The mean radius and inner probability of a donor at the centre of a harmonic dot, for l = 0

One particle moves in the 3D continuum with H = −½∇² + V, where V = −1/r + r²/2. Its lowest state with angular momentum l = 0 is ψ, with energy E₀. Enclose the mean radius ⟨r⟩ and the inner probability P that r < 1, using trial functions that are exp(−κr) times a polynomial of n terms. Bounds are rounded outwards. Widths are taken from the printed bounds; other table entries, intermediate steps and diagnostics use unrounded values.

The bound τ is rounded up, except where it multiplies another number. The table's energies E are rounded up too.

As r² is convex in 1/r, it lies above its tangent at r = 4/3, 16/3 − 128/(27r). So V ≥ 8/3 − 91/(27r), and the second l = 0 level is at least β = 8/3 − (91/27)²/8 = 7271/5832 ≈ 1.246.

Take the radial trial function φ = (1 + r)g, with g = exp(−2r). Averages over the density g²r² are [rᵏ] = (k + 2)!/(2×4ᵏ). Hφ = hg, with h = 1 − 2r + r²/2 + r³/2. The squared norm is 1 + 3/2 + 3/4 = 13/4, while [(1 + r)h] = 1 − 3/4 − 9/8 + 15/16 + 45/64 = 49/64 = 0.765625 and [h²] = 1 − 3 + 15/4 − 15/16 − 315/128 + 315/256 + 315/256 = 13/16 = 0.8125. So E ≈ 0.23558, which before rounding leaves the variance σ² ≈ 0.19450. By Temple and Eckart, φ's angle to ψ has tan θ ≤ τ = σ/(β − E) = 0.44103/1.0112 ≈ 0.4362.

A small angle alone does not bound an unbounded A. But expanding ⟨ψ|A|φ⟩ about either state shows that their means differ by at most τ(Δ + Δ_ψ), where Δ and Δ_ψ are the standard deviations of A in φ and ψ. For A = r, φ has ⟨A⟩ = 51/52 ≈ 0.9808 and ⟨A²⟩ = 129/104, so Δ = 0.5277. The gap limits ψ's spread: Aψ's excited part has the energy ½⟨A′²⟩, so Δ_ψ² ≤ ⟨A′²⟩/(2(β − E)) ≤ 0.7032². So ⟨A⟩ ≤ 0.9808 + 0.4362×(0.5277 + 0.7032) ≈ 1.518. From below, A ≥ 0 is enough (Weinhold): ⟨A⟩ ≥ ⟨ψ|A|φ⟩²/0.9808 ≥ (0.9808 − 0.4362×0.5277)²/(0.9808(1 + τ²)) ≈ 0.4826.

In φ, P = 1 − (297/13) exp(−4) ≈ 0.5816 = sin²(0.8673). A projector's angle changes by at most θ ≤ 0.4113, so P lies in [0.193, 0.918].

Each row takes the round κ with the least τ, in a range set by a numerical estimate of ⟨r⟩, with round coefficients up to n = 2 and Ritz vectors beyond, all evaluated in exact rationals. The times leave out the search:
n | κ | ms | E | σ | τ | ⟨r⟩ in φ | in ψ | P in φ | in ψ
1 | 3/2 | 0.3 | 0.291667 | 0.854 | 0.895 | 1.000 | [0.13, 2.17] | 0.5768 | [0.01, 1.00]
2 | 2 | 0.6 | 0.235577 | 0.441 | 0.437 | 0.9808 | [0.48, 1.52] | 0.5816 | [0.193, 0.918]
3 | 3 | 2 | 0.182768 | 0.254 | 0.239 | 0.8844 | [0.65, 1.16] | 0.6514 | [0.419, 0.851]
4 | 7/2 | 2 | 0.180713 | 0.0827 | 0.0776 | 0.8827 | [0.812, 0.970] | 0.6499 | [0.574, 0.722]
6 | 10/3 | 3 | 0.179709 | 0.0254 | 0.0239 | 0.8808 | [0.860, 0.908] | 0.6486 | [0.625, 0.672]
8 | 13/3 | 4 | 0.179670 | 0.00503 | 0.00472 | 0.8807 | [0.8766, 0.8860] | 0.6484 | [0.6439, 0.6530]
12 | 5 | 8 | 0.179669 | 0.000182 | 0.000171 | 0.88069 | [0.88054, 0.88088] | 0.64845 | [0.64829, 0.64862]

The last intervals are 0.039% and 0.051% of their middles wide. Finite differences (uncertified) give ⟨r⟩ = 0.8807 and P = 0.6485, and the rest of the spectrum from 2.5, so β keeps 46% of the gap. The worked φ's true tan θ is 0.14, against 0.44. For ⟨r⟩, the true Δ_ψ is 0.424, against the last row's bound of 0.685.